Delsarte–Yudin and Cohn–Woo three-point bounds for 35 axes on ℝP⁵ with the Riesz repulsion 1/√r

N = 35 undirected axes in ℝ⁶ act as classical particles. Two at an angle θ have the distance r = sin θ. The energy E sums 1/√r over all 595 pairs, and E₀ is its minimum.

Bounds are rounded outwards (lower ones down, upper ones up). The percentages that pairs and triples leave or close come from the printed bounds.

With t = cos²θ, a pair has f(t) = 1/(1 − t)^(1/4). The zonal polynomials of ℝP⁵ are P₁ = (6t − 1)/5, P₂ = (80t² − 48t + 3)/35, P₃ = (112t³ − 120t² + 30t − 1)/21, P₄ = (2304t⁴ − 3584t³ + 1680t² − 240t + 5)/165, … By the addition theorem, each structure factor S_k = 1 + (2/35) Σ_pairs P_k(t) is a sum of squares. For h = Σ c_k P_k,
E = 612.5 c₀ − 17.5 h(1) + Σ_pairs (f − h) + 17.5 Σ_(k≥1) c_k S_k,
so E₀ ≥ 612.5 c₀ − 17.5 h(1) if h ≤ f and c₁, c₂, … ≥ 0.

Where should h touch f? The uniform moments are ⟨t^j⟩ = 1/6, 1/16, 1/32, … If S₁ to S_m vanished, a particle's 34 partners would have Σ t^j = 35⟨t^j⟩ − 1 = 29/6, 19/16, 3/32, … up to j = m. Rule m, the Gauss or Radau quadrature for these sums, puts w partners at each root t of a polynomial. As f's derivatives are nonnegative, its Hermite interpolant there is an h ≤ f. Each has c_k ≥ 0, and proves E₀ ≥ 17.5 Σ w f. The last column is the rule's own 1 + Σ w P_(m+1)(t), which no real configuration can make negative. All entries are calculated from the unrounded t and w.
m | polynomial | t (w) | f(t) | lower bound | S_(m+1)
1 | 204t − 29 | 0.142 (34) | 1.039 | 618.25 | −1.1
2 | t(232t − 57) | 0 (14.33), 0.246 (19.67) | 1.000, 1.073 | 620.1424 | 1.1
At m = 3, 160t² + 24t − 9 has a root outside (0, 1). Rule 2 has S₄ = 1.8, S₅ = 0.15, S₆ = 1.5, S₇ = 0.95, S₈ = 0.89, and nothing negative up to k = 14, so by duality those degrees add nothing.

For an explicit h of degree 2, round the nodes to 0, 0.25, 0.25 (doubled where h is tangent). Calculated unrounded and shown to 7 decimals, f's divided differences are
order 0: 1, 1.0745699, 1.0745699
order 1: 0.2982797, 0.35819
order 2: 0.239641
h = 1 + 0.2982797t + 0.239641t(t − 0.25)
= 1 + 0.2383695t + 0.239641t²
= 1.0547058 + 0.3184617 P₁ + 0.1048429 P₂.
Here f − h = t(t − 0.25)² f⁽³⁾(ξ)/6 ≥ 0, h(1) = 1.47801 and E₀ ≥ 620.142.

Could real particles follow rule 2? Call its shells A, B. The polynomials ℓ_a = Σ ℓ_ak P_k that are 1 on shell a and 0 on the others are 0.3216 − 3.3918 P₁, 0.6784 + 3.3918 P₁. Sums of their products would be uniform averages, so a pair in shell c, at t, would carry 35 Σ ℓ_ak ℓ_bk P_k(t)/n_k − ℓ_a(1)δ_bc − ℓ_b(1)δ_ac triangles with the other sides a and b, where n_k = 1, 20 counts harmonics. The table uses the unrounded t and ℓ.
ab on c | Gram determinant (best signs) | count
AA on A | 1 | 5.735
AB on A | 0.754 | 7.593
BB on A | 0.509 | 12.08
AA on B | 0.754 | 5.53
AB on B | 0.509 | 8.798
BB on B | 0.506 | 9.875
The counts aren't all integers.

For three distinct particles x, y, z let u = x·y, v = x·z, p = y·z − uv and q = (1 − u²)(1 − v²). The zonal polynomials of the azimuths about x become Q₀ = 1, Q₁ = p, Q₂ = (5p² − q)/4, Q₃ = (7p³ − 3pq)/4, Q₄ = (21p⁴ − 14p²q + q²)/8, Q₅ = (33p⁵ − 30p³q + 5pq²)/8, … Averaged over triples, for i, j of the parity of k, M_k[i, j] = 33⟨u^i v^j Q_k⟩ + ⟨u^(i+j) (1 − u²)^k⟩ is positive semidefinite, by the same addition theorem, and the Gram determinant requires q ≥ p². A semidefinite program adds this up to total degree D, and interval arithmetic verifies its bound (D = 24 lost precision and is left out).
D | moments | nearest shells t (w) with w > 0.06, uncertified | lower bound | seconds
8 | 14 | 0 (14.3), 0.25 (19.7) | no gain | 0.1
12 | 33 | 0 (14.3), 0.25 (19.7) | no gain | 0.3
16 | 63 | 0 (14.3), 0.25 (19.7) | no gain | 0.7
20 | 107 | 3×10⁻⁵ (14.3), 0.21 (0.4), 0.25 (19.3) | 620.1433 | 3.6

The best of 1000 numerical descents has, numerically, 4 kinds of site (18 + 9 + 6 + 2), with t from 0 to 0.332. Its verified energy gives 620.1433 ≤ E₀ ≤ 620.2010. Random positions average 630.61, so the correlation energy (the amount that the upper bound saves) is 10.41. Pairs alone leave 0.56% of the correlation energy. Triples close 0% of that at D = 8, 0% at D = 12, 0% at D = 16 and 1.5% at D = 20, leaving 0.55%.

At D = 20, S₁ to S₄ are 0, 0, 1.1, 1.8 in the relaxed optimum (where 0 means under 10⁻⁴) and 0.00029, 0.0082, 1.1, 1.6 in the trial. On the trial, the certificate's slack comes from M₃ (43%), penalized triangles (17%), M₂ (13%), M₈ (11%), M₅ (8%) and smaller terms (8%). No pair's slack can exceed the gap, so interval bounds on it show that a ground state has every r ≥ 0.25.